Bounds on the magnetization curve of the spin-3/2 Heisenberg antiferromagnet on the J₁–J₂ diamond lattice, J = (1, 1/4)

Spins 3/2 sit on the infinite J₁–J₂ diamond lattice. Its 3D cell has two sites (A1, A2), and A2(1,0,0) is A2 shifted by (1,0,0) cells. Each cell's 16 bonds form two symmetry classes:
class 1, J₁ = 1: A1–A2, A1–A2(1,0,0), A1–A2(0,1,0), A1–A2(0,0,−1) (first neighbours, making a connected net)
class 2, J₂ = 1/4: A1–A1(1,0,0), A1–A1(0,1,0), A1–A1(0,0,1), A1–A1(1,−1,0), A1–A1(1,0,1), A1–A1(0,1,1), A2–A2(1,0,0), A2–A2(0,1,0), A2–A2(0,0,1), A2–A2(1,−1,0), A2–A2(1,0,1), A2–A2(0,1,1) (second neighbours, making separate nets)
H = Σ J Sᵢ·Sⱼ − h Σ Sᶻᵢ counts each bond once, with ħ = 1. Bound the ground-state energy per site e at every h ≥ 0, and the field h* at which all spins become polarized.

Decimal bounds and ranges are rounded outwards (lower ends down, upper ends up). Gaps come from the rounded bounds.

Let c₁, c₂ be the mean of ⟨S·S⟩ over each class, and m that of ⟨Sᶻ⟩. Then e = 2c₁ + (3/2)c₂ − hm. A piece with total spin T has Tᶻ ≤ T, so any rising line under its levels, plotted against T, is an operator inequality in Tᶻ. Averaged over the piece's symmetry copies, it holds for these means in any state. S₁, S₂, … are a piece's spins as listed, and a sum of spins shares its letter with its quantum number.

The bond A1–A2 has levels −15/4, −11/4, −3/4, 9/4 at T = 0, 1, 2, 3, so c₁ ≥ max[−15/4, 2m − 15/4, 4m − 19/4, 6m − 27/4].
The bond A1–A1(1,0,0) likewise gives c₂ ≥ max[−15/4, 2m − 15/4, 4m − 19/4, 6m − 27/4].
(a) On the tetrahedron {A1, A2, A1(0,−1,0), A1(0,0,1)}, T = S₁+S₂+S₃+S₄ gives S₁·S₂ + S₁·S₃ + S₁·S₄ + S₂·S₃ + S₂·S₄ + S₃·S₄ = (1/2)T(T+1) − 15/2. Its lowest level for each T is −15/2, −13/2, −9/2, −3/2, 5/2, 15/2, 27/2 at T = 0, 1, 2, 3, 4, 5, 6, and Tᶻ averages to 4m. So
  3c₁ + 3c₂ ≥ max[−15/2, 4m − 15/2, 8m − 17/2, 12m − 21/2, 16m − 27/2, 20m − 35/2, 24m − 45/2].
(b) On the 5-site simplex {A1, A2, A2(1,0,0), A2(0,1,0), A2(0,0,−1)}, K = S₂+S₃+S₄+S₅ and T = S₁+K give 2S₁·K + S₂·S₃ + S₂·S₄ + S₂·S₅ + S₃·S₄ + S₃·S₅ + S₄·S₅ = T(T+1) − (1/2)K(K+1) − 45/4. Its lowest level for each T is −27/2, −27/2, −25/2, −21/2, −15/2, 7/2, 33/2, 63/2 at T = 1/2, 3/2, 5/2, 7/2, 9/2, 11/2, 13/2, 15/2, and Tᶻ averages to 5m. So
  8c₁ + 6c₂ ≥ max[−27/2, 5m − 15, 10m − 35/2, 15m − 21, 55m − 57, 65m − 68, 75m − 81].

Minimizing e under these, with c₁ ≤ 9/4, c₂ ≤ 9/4 and |m| ≤ 3/2, gives a broken line:
h | optimal c₁, c₂ | optimal m | e ≥
0 to 5/4 | −13/20, −83/60 | 3/10 | −27/8 − (3/10)h
5/4 to 5/2 | −7/4, 1/4 | 1/2 | −25/8 − (1/2)h
5/2 to 8 | −105/44, 5/4 | 13/22 | −255/88 − (13/22)h
8 to 10 | −7/4, 5/4 | 3/4 | −13/8 − (3/4)h
10 to 13 | −3/4, 19/12 | 1 | 7/8 − h
13 to 15 | 3/4, 7/4 | 5/4 | 33/8 − (5/4)h
above 15 | 9/4, 9/4 | 3/2 | 63/8 − (3/2)h
As e is concave in h, and its slope is at least −3/2, only the corners need proof, each by a positive combination of the inequalities. For example:
  h = 0: e = (1/2)(4c₁ + 3c₂) ≥ −27/8
  h = 8: e = (1/2)(c₁ − 4m) + (3/2)(c₁ + c₂ − 4m) ≥ −19/8 − 21/4 = −61/8
  h = 15: e = (1/2)(c₁ − 6m) + (3/2)(c₁ + c₂ − 8m) ≥ −27/8 − 45/4 = −117/8

Trial states give upper bounds. In the cone state the spins have azimuth 0° at A1, 180° at A2, advancing by 0°, 0° and 180° per cell along the axes, and one polar angle θ. So e ≤ −(9/4) sin²θ + (63/8) cos²θ − (3/2)h cos θ, which is least at cos θ = (2/27)h, up to 1.
State 1 has all spins up: c₁ = 9/4, c₂ = 9/4 and m = 3/2, so e ≤ 63/8 − (3/2)h.

The pieces are added one at a time below. Gaps are relative to 2.250, the size of the trial energy at h = 0. The last column is what the inequalities allow once e is at most the trial energy, before that is rounded.
h | e ≥ from bonds | with (a) | with (b) | e ≤ | gap | m over its saturated value
0 | −13.125 | −5.625 | −3.375 | −2.250 (cone) | 50% | ≤ 0.45
2.5 | −13.125 | −5.625 | −4.375 | −2.597 (cone) | 79% | ≤ 0.59
5 | −13.125 | −6.125 | −5.853 | −3.638 (cone) | 98% | 0.03 to 0.71
7.5 | −13.375 | −7.375 | −7.330 | −5.375 (cone) | 87% | 0.17 to 0.82
10 | −14.625 | −9.125 | −9.125 | −7.805 (cone) | 59% | 0.30 to 0.91
12.5 | −15.875 | −11.625 | −11.625 | −10.930 (cone) | 31% | 0.48 to 0.99

Above h = 15 the lower bound equals the polarized state's energy, so h* ≤ 15. The cone is lower than that state up to h = 27/2. So 13.500 ≤ h* ≤ 15.000.